Two-sided bounds for a Dirac particle in the cut-off Coulomb potential

In the continuum in three dimensions (ħ = c = 1, unit mass), the radial Dirac equations are G′ + κG/r = (1 + E − V)F and F′ − κF/r = (1 − E + V)G, with V = −2/(r + 10). Bound the lowest level above −1 for κ = −3 (3d5/2), κ = 2 (3d3/2) and κ = −4 (4f7/2). Errors are relative to the binding energy 1 − E.

Bounds are rounded outwards (lower ones down, upper ones up). Errors come from the printed numbers.

Eliminating F shows that Q = ∫[(G′ + κG/r)²/(1 + E − V) + (1 − E + V)G²] dr vanishes on an eigenfunction. Its denominator is positive for E > −1, as V ≤ 0. Completing the square with any guess y(r) for −F/G gives Q ≥ ∫(1 + y²)(L − E)G² dr, where L = V + (1 − y² + y′ − 2κy/r)/(1 + y²). So E ≥ inf L. Since Q falls as E rises, any G with Q < 0 at a trial energy under 1 puts a level below it (Talman's minimax). Averages are taken in G². From a simple start, and with coefficients from convex optimization, each step adds the term that does best and can be rounded and proved in interval arithmetic, with near ties going to the shorter formula. A few of the others, picked by rank, are compared with it, using unrounded and uncertified optima. The tables give L at a few radii, the lower bound's error, and the time to round and prove it. Errors are measured from the middle of a validated node count's interval.

Take κ = −3 (3d5/2). As V ≥ −2/r, E ≥ √(1 − (2/3)²) ≥ 0.745 (341%).
1. With y = 0.11, L = V + (0.9879 + 0.66/r)/1.0121 ≥ 0.9392, tightest at r ≈ 13.
2. Adding e^(−0.1r) removes 96% of the error. That gain would be 99% as large with r/(10 + r) and 51% with r/√(2500 + r²). With y = 0.134 − 0.1134e^(−0.1r), y′ + 6y/r = 0.804/r + 0.01134(r − 60)e^(−0.1r)/r and L ≥ 0.9421, tightest at r ≈ 7.9 and 17.
3. Adding r/(10 + r) removes 78% of the error. That gain would be 66% as large with r e^(−0.05r) and 4.3% with 1/(5 + r). With y = 0.03 − 0.0187e^(−0.1r) + 0.13884r/(10 + r), y′ + 6y/r = 0.18/r + 0.00187(r − 60)e^(−0.1r)/r + 0.27768(35 + 3r)/(10 + r)² and L ≥ 0.942194, tightest at r ≈ 10 and 21.
4. Adding 1/(50 + r) removes 96% of the error. That gain would be 98% as large with r/(4 + r²) and 57% with r e^(−0.1r). With y = −0.043 + 0.0157e^(−0.1r) + 0.209345r/(10 + r) + 1.49004/(50 + r), y′ + 6y/r = −0.258/r + 0.00157(60/r − 1)e^(−0.1r) + 0.41869(35 + 3r)/(10 + r)² + 7.4502(60 + r)/(r(50 + r)²) and L ≥ 0.9422191, tightest at r ≈ 7.9, 16 and 28.
A node count gives 0.94222015 < E < 0.94222016.
step | L(6) | L(10) | L(15) | L(21) | L(30) | error | time
1 | 0.9598 | 0.9413 | 0.9396 | 0.9426 | 0.9478 | 5.2% | 10 ms
2 | 0.94234 | 0.94215 | 0.94212 | 0.94224 | 0.94339 | 0.21% | 60 ms
3 | 0.942592 | 0.942194 | 0.942207 | 0.942195 | 0.942254 | 0.045% | 0.1 s
4 | 0.9422280 | 0.9422199 | 0.9422192 | 0.9422196 | 0.9422195 | 0.0018% | 0.3 s
G = r³ e^(−0.22r) has ⟨V⟩ ≈ −0.0812760 and ⟨0.22²/(1.94265 − V)⟩ ≈ 0.0239159, whose sum is below −0.05735, so E ≤ 0.94265 (0.74%). G = r³ e^(−0.268√(r² + 100)) has ⟨V⟩ ≈ −0.081527328 and ⟨(0.268r/√(100 + r²))²/(1.9422262 − V)⟩ ≈ 0.023753519, whose sum is below −0.0577738, so E ≤ 0.9422262 (0.010%). The Schrödinger equation gives about 0.942451, rest mass included, which these bounds exclude even without the node count.

Take κ = 2 (3d3/2).
1. With y = −2.33/r + 0.1, y′ − 4y/r = 11.65/r² − 0.4/r and L ≥ 0.9384, tightest at r ≈ 13.
2. Adding r/(5 + r) removes 98% of the error. That gain would be 99% as large with 1/(10 + r). With y = −2.06/r − 0.165 + 0.3304r/(5 + r), y′ − 4y/r = 10.3/r² + 0.66/r − 0.3304(15 + 4r)/(5 + r)² and L ≥ 0.941809, tightest at r ≈ 17.
3. Adding r/(10 + r) removes 99.9% of the error. That gain would be 94% as large with e^(−0.05r). With y = −2.3318/r − 0.020558 + 0.034964r/(5 + r) + 0.158577r/(10 + r), y′ − 4y/r = 11.659/r² + 0.082232/r − 0.034964(15 + 4r)/(5 + r)² − 0.317154(15 + 2r)/(10 + r)² and L ≥ 0.941872234, tightest at r ≈ 5.9 and 13.
A node count gives 0.941872291 < E < 0.941872292.
step | L(6) | L(10) | L(15) | L(21) | L(30) | error | time
1 | 0.9587 | 0.9404 | 0.9389 | 0.9426 | 0.9486 | 6.0% | 80 ms
2 | 0.942078 | 0.941844 | 0.941815 | 0.941853 | 0.942145 | 0.11% | 0.2 s
3 | 0.941872235 | 0.941872267 | 0.941872242 | 0.941872242 | 0.941872359 | 0.000099% | 0.5 s
G = r³ e^(−0.22r) has ⟨V⟩ ≈ −0.0812760 and ⟨(5/r − 0.22)²/(1.94228 − V)⟩ ≈ 0.0235520, whose sum is below −0.05772, so E ≤ 0.94228 (0.70%). G = r³ e^(−0.271√(r² + 100)) has ⟨V⟩ ≈ −0.081929987 and ⟨(5/r − 0.271r/√(100 + r²))²/(1.9418782 − V)⟩ ≈ 0.023808118, whose sum is below −0.0581218, so E ≤ 0.9418782 (0.010%).

Take κ = −4 (4f7/2). As V ≥ −2/r, E ≥ √(1 − (2/4)²) ≥ 0.8660 (196%).
1. With y = 0.11, L = V + (0.9879 + 0.88/r)/1.0121 ≥ 0.9528, tightest at r ≈ 19.
2. Adding r/√(400 + r²) removes 97% of the error. That gain would be 98% as large with r/(25 + r²). With y = 0.041 + 0.0904r/√(400 + r²), y′ + 8y/r = 0.328/r + 0.7232(450 + r²)/(400 + r²)^(3/2) and L ≥ 0.954615, tightest at r ≈ 12 and 25.
3. Adding r e^(−0.5r) removes 32% of the error. That gain would be 73% as large with 1/(5 + r). With y = 0.0415 + 0.08937r/√(400 + r²) − 0.02r e^(−0.5r), y′ + 8y/r = 0.332/r + 0.71496(450 + r²)/(400 + r²)^(3/2) + 0.01(r − 18)e^(−0.5r) and L ≥ 0.954634, tightest at r ≈ 11 and 23.
A node count gives 0.95467452 < E < 0.95467453.
step | L(9) | L(15) | L(20) | L(27) | L(40) | error | time
1 | 0.9674 | 0.9541 | 0.9529 | 0.9542 | 0.9578 | 4.1% | 10 ms
2 | 0.955018 | 0.954653 | 0.954648 | 0.954630 | 0.955150 | 0.13% | 0.1 s
3 | 0.954661 | 0.954657 | 0.954644 | 0.954671 | 0.955264 | 0.089% | 0.2 s
G = r⁴ e^(−0.21r) has ⟨V⟩ ≈ −0.0669228 and ⟨0.21²/(1.9549 − V)⟩ ≈ 0.0218132, whose sum is below −0.0451, so E ≤ 0.9549 (0.50%). G = r^5.08 e^(−0.267r) has ⟨V⟩ ≈ −0.067379013 and ⟨(1.08/r − 0.267)²/(1.954679 − V)⟩ ≈ 0.022057938, whose sum is below −0.045321, so E ≤ 0.954679 (0.0099%).

Without the node counts, the best bounds above put E(2) − E(−3) between −0.000354 and −0.000340, which fixes the sign of this spin–orbit splitting, and E(−4) − E(2) between 0.012755 and 0.012807.